Moment hierarchy for the mixed-spin (1/2, 1) Heisenberg model on a bond-depleted square lattice, J = (0.3, −0.6, −1)

Spins 1/2 (A sites) and 1 (B sites) sit on an infinite square lattice with 1/8 of its bonds removed. Its 2D cell has four sites (A1, A2, B1, B2), and B1(1,0) is B1 shifted by (1,0) cells. Each cell's seven bonds form three symmetry classes:
class 1, J₁ = 0.3: A1–B1, A1–B1(1,0), A2–B2, A2–B2(−1,0) (making chains)
class 2, J₂ = −0.6: A1–B2, A2–B1 (making dimers)
class 3, J₃ = −1: A1–A2(0,−1) (making dimers)
H = Σ J Sᵢ·Sⱼ counts each bond once, with ħ = 1. Bound the ground-state energy per site, e.

Bounds and proved ranges are rounded outwards (lower ends down, upper ends up), and a tiny safety margin can shift even round values. Gaps and percentages come from the printed numbers.

Let c₁, c₂, c₃ be the means of ⟨S·S⟩ over each class. Then e = 0.3 c₁ − 0.3 c₂ − 0.25 c₃. Adding angular momenta shows −c₂ ≥ −1/2 on a bond, −c₃ ≥ −1/4 on a bond and 2c₁ ≥ −3/2 on a two-arm star (A1, B1, B1(1,0)). Multiplying by 0.3, 0.25 and 0.15 and summing gives e ≥ −0.4375.

Any state bounds e from above. These repeat a unit along the given cell vectors, perhaps with commuting or disjoint gates on top, so that interval arithmetic can evaluate them on the infinite lattice.
optimized unit | repeated by | e ≤
eight unentangled spins | (1,2) (1,0) | −0.3625 + 10⁻⁶
eight spins with 14 commuting gates exp(−iθSᶻSᶻ), one a bond, in local axes | (1,2) (1,0) | −0.3844
two 12-site clusters | (2,2) (1,−2) | −0.3863
two 12-site clusters joined by seven 3-site gates | (2,2) (1,−2) | −0.3908

The matrix ⟨P†Q⟩ over any list of operators is positive semidefinite in every state. A ground state averaged over symmetries keeps its energy, so entries can be equated under translations and 4 point operations, and many vanish or coincide by spin symmetries and time reversal. Optimizing over the remaining entries, or moments, is a semidefinite program, whose dual certificate is verified in interval arithmetic. Lists are centred on A1 and B1, with 1 included, and reach is the sum of an operator's sites' distances from the centre, in bonds. For example, with A1, B1, B2 as sites 0 to 2, the matrix's real part, summed over components, includes
P \ Q | S₀ | S₁ | S₂ | iS₀×S₁ | iS₀×S₂
S₀ | 3/4 | c₁ | c₂ | −c₁ | −c₂
S₁ | c₁ | 2 | ⟨S₁·S₂⟩ | c₁ | 0
S₂ | c₂ | ⟨S₁·S₂⟩ | 2 | 0 | c₂
iS₀×S₁ | −c₁ | c₁ | 0 | 1 − (1/2)c₁ | (1/2)⟨S₁·S₂⟩
iS₀×S₂ | −c₂ | 0 | c₂ | (1/2)⟨S₁·S₂⟩ | 1 − (1/2)c₂

rung | operators added (how many at each centre) | moments | e ≥ | relative gap to −0.3908 | uncertified c₁, c₂, c₃ | seconds
1 | Sᵢ to reach 1 (5+4) | 9 | −0.9224 | 136% | −1.22, 1.22, 0.75 | <0.1
2 | Sᵢ to reach 4 (37+36) | 90 | −0.9224 | 136% | −1.22, 1.22, 0.75 | <0.1
3 | Sᵢ·Sⱼ on bonds to reach 5 (29+27) | 185 | −0.4655 | 19% | −0.84, 0.50, 0.25 | <0.1
4 | Sᵢ×Sⱼ on bonds to reach 5 (29+27) | 368 | −0.4128 | 5.6% | −0.70, 0.48, 0.23 | 0.2
5 | rank-2 SᵢSⱼ on bonds to reach 5 (29+27) | 368 | −0.4128 | 5.6% | −0.70, 0.48, 0.23 | 0.2
6 | products of spins two steps apart to reach 2 (39+30) | 808 | −0.4040 | 3.4% | −0.67, 0.48, 0.23 | 0.6
7 | three-spin products to reach 3 (60+48) | 1329 | −0.4021 | 2.9% | −0.67, 0.48, 0.23 | 2
8 | Sᵢ to reach 7 (101+100); Sᵢ×Sⱼ on bonds to reach 9 (80+75); products of spins two steps apart to reach 4 (111+105); three-spin products to reach 4 (68+56) | 4341 | −0.3994 | 2.2% | −0.66, 0.48, 0.22 | 30
Rank 2 is the symmetric traceless part of the tensor product, and pairs two steps apart get all three products. Three-spin products live on connected triples, as Sᵢ(Sⱼ·Sₖ) and Sᵢ·(Sⱼ×Sₖ). The levels of a two-arm star require 2c₁ ≥ −1.5, but rungs 1, 2 and 3 have −2.44, −2.44 and −1.68. Rung 4 has −1.40.

Starting from rung 7's −0.4021, each group of operators is either dropped or extended by one shell, and the extensions' gains were used to choose rung 8:
operators | e ≥ if dropped | next reach (how many) | moments | e ≥ if extended
Sᵢ | −0.4069 | 5 (55+53) | 1662 | −0.4013
Sᵢ·Sⱼ on bonds | −0.4022 | 7 (49+52) | 1511 | −0.4021
Sᵢ×Sⱼ on bonds | −0.4054 | 7 (49+52) | 1691 | −0.4015
rank-2 SᵢSⱼ on bonds | −0.4021 | 7 (49+52) | 1873 | −0.4021
products of spins two steps apart | −0.4052 | 4 (111+105) | 2123 | −0.4013
three-spin products | −0.4040 | 4 (68+56) | 1467 | −0.4021
Dropping Sᵢ costs most, 0.0048 or 42% of that rung's gap. Adding Sᵢ·Sⱼ on bonds gained 0.4569 at first, but only 0.0001 of that is lost by dropping them now.

Rung 8 raises the −0.4375 worked out above to −0.3994, with a separate certificate that isn't printed. So −0.3994 ≤ e ≤ −0.3908, which is 0.0283 to 0.0369 below the unentangled state's −0.3625. Quantum Monte Carlo on 896 sites at temperature 1/20 gives an uncertified −0.3946 ± 0.0001, 56% of the way from the lower bound to the upper. Minimizing and maximizing a mean under rung 7 and e ≤ −0.3908 bounds it too.
symmetry-averaged mean | rung 8, uncertified | best trial state | proved range
c₁ | −0.663 | −0.642 | −0.715 to −0.596
c₂ | 0.481 | 0.481 | ≥ 0.419
c₃ | 0.224 | 0.216 | ≥ 0.154
S·S on A1–A2 (2 steps) | −0.251 | not run | −0.327 to −0.162
S·S on A1–B2(0,−1) (2 steps) | −0.483 | not run | −0.604 to −0.290
S·S on A1–A1(0,1) (3 steps) | −0.217 | not run | −0.303 to −0.089
S·S on A1–B2(1,0) (3 steps) | 0.451 | not run | not run
S·S on A1–B1(1,1) (4 steps) | 0.438 | not run | not run

At other values of J₁, rung 7 and a state with commuting gates, its repeating unit and angles chosen afresh for each row, give these bounds, beside the rung's uncertified means:
J₁ | e ≥ | e ≤ | relative gap | c₁ | c₂ | c₃ | S·S on A1–A2
−0.3 | −0.3626 | −0.3624 | 0.055% | 0.50 | 0.50 | 0.25 | 0.25
−0.1 | −0.2626 | −0.2624 | 0.076% | 0.50 | 0.50 | 0.25 | 0.25
0.1 | −0.2723 | −0.2656 | 2.5% | −0.62 | 0.50 | 0.24 | −0.28
0.5 | −0.5384 | −0.5122 | 5.1% | −0.69 | 0.47 | 0.21 | −0.23
0.7 | −0.6779 | −0.6442 | 5.2% | −0.70 | 0.45 | 0.20 | −0.22
1.1 | −0.9623 | −0.9140 | 5.3% | −0.72 | 0.43 | 0.18 | −0.20